Completing the square for a well with an algebraic tail on the line

(a) A particle on the line has H = −d²/dx² + V with V = −8/(1 + x²)^(3/2) (ħ²/2m = 1). E₀ is its lowest energy. Bound E₀ from below by factorizing H, and from above by a trial state.
(b) E₀ is its lowest energy among odd states. The rest is as in (a).

Bounds are rounded outwards (lower ones down, upper ones up). Gaps, and the percentages by which bounds miss, come from the rounded numbers as printed.

(a) The ground state has no node, so work among even states. Put y = 1/√(1 + x²) ∈ (0, 1], so that y′ = −xy³, x² = 1/y² − 1 and V = −8y³.

For real W(x), integrating ‖ψ′ + Wψ‖² by parts gives H = A†A + U, with A = d/dx + W and U = V + W′ − W². As A†A ≥ 0, E₀ ≥ inf U, and a number lies under U if the difference can be written with no negative term.

With W = axy², U = −(a² + a)y² − 8y³ + (a² + 2a)y⁴, and inf U is largest near a = 2.59. For W = 5xy²/2,
  W′ = 5y⁴ − 5y²/2 and W² = 25y²/4 − 25y⁴/4
  U = −35y²/4 − 8y³ + 45y⁴/4
  U + 45/8 = 45/8 − 35y²/4 − 8y³ + 45y⁴/4 = (45/4)(y² − 16y/45 − 11/20)² + (793/360)(y − 792/793)² + 1251/50752 ≥ 0
so E₀ ≥ −45/8 > −5.63.

Upper bound. The mean energy of any trial state is at least E₀. Take ψ = φ = y³, so that ψ′/φ = −3xy². Averaging over the normalized φ², ⟨yⁿ⁺²⟩/⟨yⁿ⟩ = (n + 5)/(n + 6) and ⟨y⟩ = 128/(45π) (a ratio of beta functions), so ⟨y²⟩ = 5/6, ⟨y³⟩ = 256/(105π) and ⟨y⁴⟩ = 35/48. Then
  kinetic = ⟨9y² − 9y⁴⟩ = 15/2 − 105/16 = 15/16
  potential = ⟨−8y³⟩ = −2048/(105π)
and E₀ ≤ 15/16 − 2048/(105π) < −5.27.

So −5.63 ≤ E₀ ≤ −5.27, a gap of 13% of the zero-point energy (2.69). Numerically (uncertified) E₀ ≈ −5.307. On the same scale the lower bound misses it by 12%, and the upper by 1.4%. In the numerical state, ⟨A†A⟩ makes up 19% of E₀ + 45/8 and ⟨U + 45/8⟩ the other 81%.

(b) Writing ψ = xf(|x|) makes f a radial function in 3 dimensions, with ∇²f = f″ + 2f′/x and weight x². Below, x stands for |x|.

For real W(x), integrating ‖f′ + Wf‖² by parts gives H = A†A + U, with A = d/dx + W and U = V + div W − W², where div W = W′ + 2W/x.

With W = axy², U = (a − a²)y² − 8y³ + (a² + 2a)y⁴, and inf U is largest near a = 2.49. For W = 5xy²/2,
  div W = 5y²/2 + 5y⁴ and W² = 25y²/4 − 25y⁴/4
  U = −15y²/4 − 8y³ + 45y⁴/4
  U + 31/16 = 31/16 − 15y²/4 − 8y³ + 45y⁴/4 = (45/4)(y² − 16y/45 − 3/10)² + (71/45)(y − 54/71)² + 7/568 ≥ 0
so E₀ ≥ −31/16 > −1.938.

With W = x(ay + by²), U = −a² + (2a − 2ab)y + (a² − b² + b)y² + (2ab + a − 8)y³ + (b² + 2b)y⁴, and inf U is largest near a = 1.24 and b = 0.977. For W = x(49y/40 + y²),
  div W = 49y/20 + y² + 49y³/40 + 2y⁴ and W² = 2401/1600 + 49y/20 − 801y²/1600 − 49y³/20 − y⁴
  U = −2401/1600 + 2401y²/1600 − 173y³/40 + 3y⁴
  U + 23/15 = 157/4800 + 2401y²/1600 − 173y³/40 + 3y⁴ = (y − 3/4)²(6277/174400 + 7y/40 + 3y²) + (108/2725)(y − 323/576)² ≥ 0
so E₀ ≥ −23/15 > −1.534.

Upper bound. Take f = φ = y³, so that f′/φ = −3xy². Averaging over the normalized φ², ⟨yⁿ⁺²⟩/⟨yⁿ⟩ = (n + 3)/(n + 6) and ⟨y⟩ = 32/(15π) (a ratio of beta functions), so ⟨y²⟩ = 1/2, ⟨y³⟩ = 128/(105π) and ⟨y⁴⟩ = 5/16. Then
  kinetic = ⟨9y² − 9y⁴⟩ = 9/2 − 45/16 = 27/16
  potential = ⟨−8y³⟩ = −1024/(105π)
and E₀ ≤ 27/16 − 1024/(105π) < −1.416.

So −1.534 ≤ E₀ ≤ −1.416, a gap of 7.9% of the binding energy. Numerically (uncertified) E₀ ≈ −1.4963. On the same scale the lower bounds −1.938 and −1.534 miss it by 30% and 2.5%, and the upper by 5.4%. In the numerical state, and for the last W, ⟨A†A⟩ makes up under 1% of E₀ + 23/15 and ⟨U + 23/15⟩ the rest.